LiBe⁶⁺ at a bond length of 1.5: a lower bound from the local energy, built term by term

An electron moves around two fixed nuclei on the z axis: A, of charge 4, at z = −0.75, and B, of charge 3, at z = 0.75. Its distances are a from A and b from B. E is the ground-state energy. In atomic units, without the constant Coulomb energy between A and B,
  H = −∇²/2 + V, with V = −4/a − 3/b.
A large variational calculation gives E ≈ −10.02255 (computed), and the continuum starts at 0. The task is to prove a lower bound without a basis set.

The configurations are |a − b| ≤ 1.5 ≤ a + b. Let c = (a² + b² − 2.25)/(2ab), the cosine of the angle between the directions to A and B. The lowest state is unique and has no nodes, so it is a function of a and b. With Δ = ∇²,
  |∇a|² = 1, |∇b|² = 1, ∇a·∇b = c, Δa = 2/a, Δb = 2/b.

The local energy of φ = exp(−S) is
  W = Hφ/φ = V + ΔS/2 − |∇S|²/2.
For any state ψ of this form, integration by parts gives ⟨ψ|H − W|ψ⟩ = ∫|∇ψ − ψ∇φ/φ|²/2 ≥ 0, so E ≥ inf W (Barta's inequality). Here S must be finite inside the region. It may have cusps, but no kink across a surface, which would add a delta function to W. W is concave in the coefficients of S, so optimizing them is a convex problem with one constraint for each configuration, and only a few constraints are active. Adding a multiple of f to S changes W at the rate Δf/2 − ∇S·∇f. It can raise the best bound by at most its coefficient times the sum of these rates, weighted by the active constraints' Lagrange multipliers. Limits are for ε → 0⁺. Where W diverges, the constraint is that its leading coefficient is not negative, and the rates are those of that coefficient. The rates use the printed coefficients. Multipliers and optimized values are only computed. The multipliers add up to 1, apart from those where W diverges, and negligible ones are left out. “Proved” means that W ≥ the bound, with its denominators cleared, was verified rigorously for all configurations by Bernstein subdivision. Proved bounds are rounded down, and the gaps and their percentages come from the bounds and E as printed.

Start with S = αa + βb, for which
  W = (α − 4)/a + (β − 3)/b − α²/2 − β²/2 − αβc.
With β = 3 and α = 4, E ≥ −24.5 is proved, which leaves a gap of 14 to the computed E.
At the optimum, the active constraints are:
  (1) a = 0.5, b = 2 (on the axis, on the side of A): W = −α²/2 − αβ − β²/2 + 2α + β/2 − 19/2, multiplier 1
  (2) a = 1.5 + ε, b = ε (at B): εW → β − 3, multiplier 6.5
  (3) a = ε, b = 1.5 + ε (at A): εW → α − 4, multiplier 5
Constraint (1) lies on a = b − 1.5, where
  W = (β − 3)/b − (α + β)²/2 + 2(α − 4)/(2b − 3).

Each new term comes from a scan of simple ones, with constants sized from the variational wave function. Every candidate in turn is added, with all the coefficients roughly optimized, and one is picked by how much of the gap it closes, with a penalty for a long Δf. The other candidates shown are sampled afterwards, favouring those that gain, but leaving out any that beat it or nearly tie. Pairs of the candidates shown are tried too, though some may be skipped. A pair is kept only if it looks clearly better than those tried that include the term picked and have no tiny coefficient. The search also tries dropping a term that it added earlier, or changing any constant in it. These tries are reported only when they are adopted.

Round 1. About 13 candidates are tried for a term γf, including these:
  f = ln(5 + a + b), Δf = 2/(a(5 + a + b)) + 2/(b(5 + a + b)) − 2(1 + c)/(5 + a + b)².
  f = (a − b)³, Δf = −6a²/b + 30a + 6b²/a − 30b − 12ac + 12bc.
  f = (a − b)⁴, Δf = 8(a − b)³/a − 8(a − b)³/b + 24(1 − c)(a − b)².
  f = (a − b)⁶, Δf = 12(a − b)⁵/a − 12(a − b)⁵/b + 60(1 − c)(a − b)⁴.
  f = ln(2.5 + a − b), Δf = 2/(a(2.5 + a − b)) − 2/(b(2.5 + a − b)) + 2(c − 1)/(2.5 + a − b)².
  f = a/(a + b), Δf = 2/(a(a + b)) − 2(2 + c)/(a + b)² − 2a/(b(a + b)²) + 4a(1 + c)/(a + b)³.
One more from the sample is left out, because its weighted sum of rates is unreliable.
With all the coefficients optimized again:
  f | rates at (1), (2), (3) | weighted sum | best γ | bound
  ln(5 + a + b) | −1.57, 0.154, 0.154 | 0.20 | no gain (meaning under about 1% of what is left to gain)
  (a − b)³ | 10.1, −6.75, 6.75 | −0.025 | no gain
  (a − b)⁴ | −20, −14, −14 | −180 | −0.11 | −12.0
  (a − b)⁶ | −68, −46, −46 | −600 | −0.036 | −13.1
  ln(2.5 + a − b) | 1.5, −0.25, 1 | 4.9 | 3.9 | −12.5
  a/(a + b) | −1.3, −0.67, 0.67 | −2.3 | no gain
Keep (a − b)⁴, so that S = αa + βb + γ(a − b)⁴.
With γ = −0.11, β = 1.6 and α = 3, E ≥ −12.08 is proved, which leaves a gap of 2.1.
At the optimum, the active constraints are:
  (1) a = 0.218, b = 1.515 (on the side of A): multiplier 0.85
  (2) a = 1.582, b = 0.155 (on the side of B): multiplier 0.15

Round 2. About 11 candidates are tried for a term δf, including these:
  f = ln(2 + ab), Δf = 2a/(b(2 + ab)) + 2b/(a(2 + ab)) + 2c/(2 + ab) − a²/(2 + ab)² − b²/(2 + ab)² − 2abc/(2 + ab)².
  f = (a − b)⁶.
  f = ln(1.8 + a − b), Δf = 2/(a(1.8 + a − b)) − 2/(b(1.8 + a − b)) + 2(c − 1)/(1.8 + a − b)².
  f = a/(a + b).
With all the coefficients optimized again:
  f | rates at (1), (2) | weighted sum | best δ | bound
  ln(2 + ab) | 0.14, 1.6 | 0.36 | 0.51 | −11.89
  (a − b)⁶ | 49, −130 | 22 | 0.050 | −11.23
  ln(1.8 + a − b) | −1.3, −1.7 | −1.4 | −0.56 | −11.46
  a/(a + b) | 0.026, −1.1 | −0.14 | no gain
Keep (a − b)⁶, so that S = αa + βb + γ(a − b)⁴ + δ(a − b)⁶.
With δ = 0.05, γ = −0.266, β = 1.7 and α = 2.7, E ≥ −11.26 is proved, which leaves a gap of 1.2.
At the optimum, the active constraints are:
  (1) a = 0.276, b = 1.464 (on the side of A): multiplier 0.83
  (2) a = 0.13, b = 1.63 (on the axis, on the side of A): multiplier 0.11
  (3) a = 1.62, b = 0.12 (on the axis, on the side of B): multiplier 0.06
Constraint (3) lies on a = 1.5 + b, where
  W = (16β − 216γ − 729δ − 48)/(16b) − (α + β)²/2 + (16α + 216γ + 729δ − 64)/(8(3 + 2b)).

Round 3. About 9 candidates are tried for a term ηf, including these:
  f = ln(2 + ab).
  f = a/(a + b).
  f = (a − b)³.
  f = ln(0.2 + ab), Δf = −5(9 − 12a² − 12b² − 20a³b − 20ab³)/(4ab(1 + 5ab)²).
  f = ln(0.5 + a + b), Δf = 2/(a(0.5 + a + b)) + 2/(b(0.5 + a + b)) − 2(1 + c)/(0.5 + a + b)².
With all the coefficients optimized again:
  f | rates at (1), (2), (3) | weighted sum | best η | bound
  ln(2 + ab) | −0.26, 2.3, 2.8 | 0.21 | 0.32 | −11.19
  a/(a + b) | −0.30, 1.3, −1.7 | −0.21 | no gain
  (a − b)³ | −8.8, 48, −52 | −5.1 | −0.12 | −10.68
  ln(0.2 + ab) | −3.3, 5.1, 7.8 | −1.7 | no gain
  ln(0.5 + a + b) | −0.16, −0.61, −0.33 | −0.22 | −0.23 | −11.18
Keep (a − b)³, so that S = αa + βb + γ(a − b)⁴ + δ(a − b)⁶ + η(a − b)³.
With η = −0.12, δ = 0.04, γ = −0.24, β = 0.86 and α = 3.41, E ≥ −10.7 is proved, which leaves a gap of 0.68.
At the optimum, the active constraints are:
  (1) a = 0.293, b = 1.46 (on the side of A): multiplier 0.61
  (2) a = 1.463, b = 0.288 (on the side of B): multiplier 0.23
  (3) a = 0.13, b = 1.63 (on the axis, on the side of A): multiplier 0.16

Round 4. About 8 candidates are tried for a term ζf, including these:
  f = ln(0.5 + a + b).
  f = ln(2 + a + b), Δf = 2/(a(2 + a + b)) + 2/(b(2 + a + b)) − 2(1 + c)/(2 + a + b)².
  f = a/(a + b).
  f = ln(2 + ab).
  f = ln(1.6 + a − b), Δf = 2/(a(1.6 + a − b)) − 2/(b(1.6 + a − b)) + 2(c − 1)/(1.6 + a − b)².
With all the coefficients optimized again:
  f | rates at (1), (2), (3) | weighted sum | best ζ | bound
  ln(0.5 + a + b) | −0.19, −0.18, −0.50 | −0.24 | −0.26 | −10.62
  ln(2 + a + b) | −0.071, −0.063, −0.20 | −0.090 | −0.62 | −10.63
  a/(a + b) | −0.49, −0.45, 1.4 | −0.18 | no gain
  ln(2 + ab) | −0.44, 0.36, 2.4 | 0.20 | 0.34 | −10.63
  ln(1.6 + a − b) | −7.8, −0.96, 71 | 6.4 | 0.071 | −10.50
Keep ln(1.6 + a − b), so that S = αa + βb + γ(a − b)⁴ + δ(a − b)⁶ + η(a − b)³ + ζ ln(1.6 + a − b).
With ζ = 0.07, η = −0.16, δ = 0.057, γ = −0.278, β = 0.84 and α = 3.4, E ≥ −10.52 is proved, which leaves a gap of 0.50.
A further scan has too few forms of term left, so stop here.

In all, S = 3.4a + 0.84b − 0.278(a − b)⁴ + 0.057(a − b)⁶ − 0.16(a − b)³ + 0.07 ln(1.6 + a − b)
gives E ≥ −10.52. The gap is 3.4% of the first one, and 5.0% of the binding energy. Optimized, all the terms give −10.50, and leaving out one that was added earlier would give:
  without (a − b)⁴: −12.7
  without (a − b)⁶: −11.39
  without (a − b)³: −11.20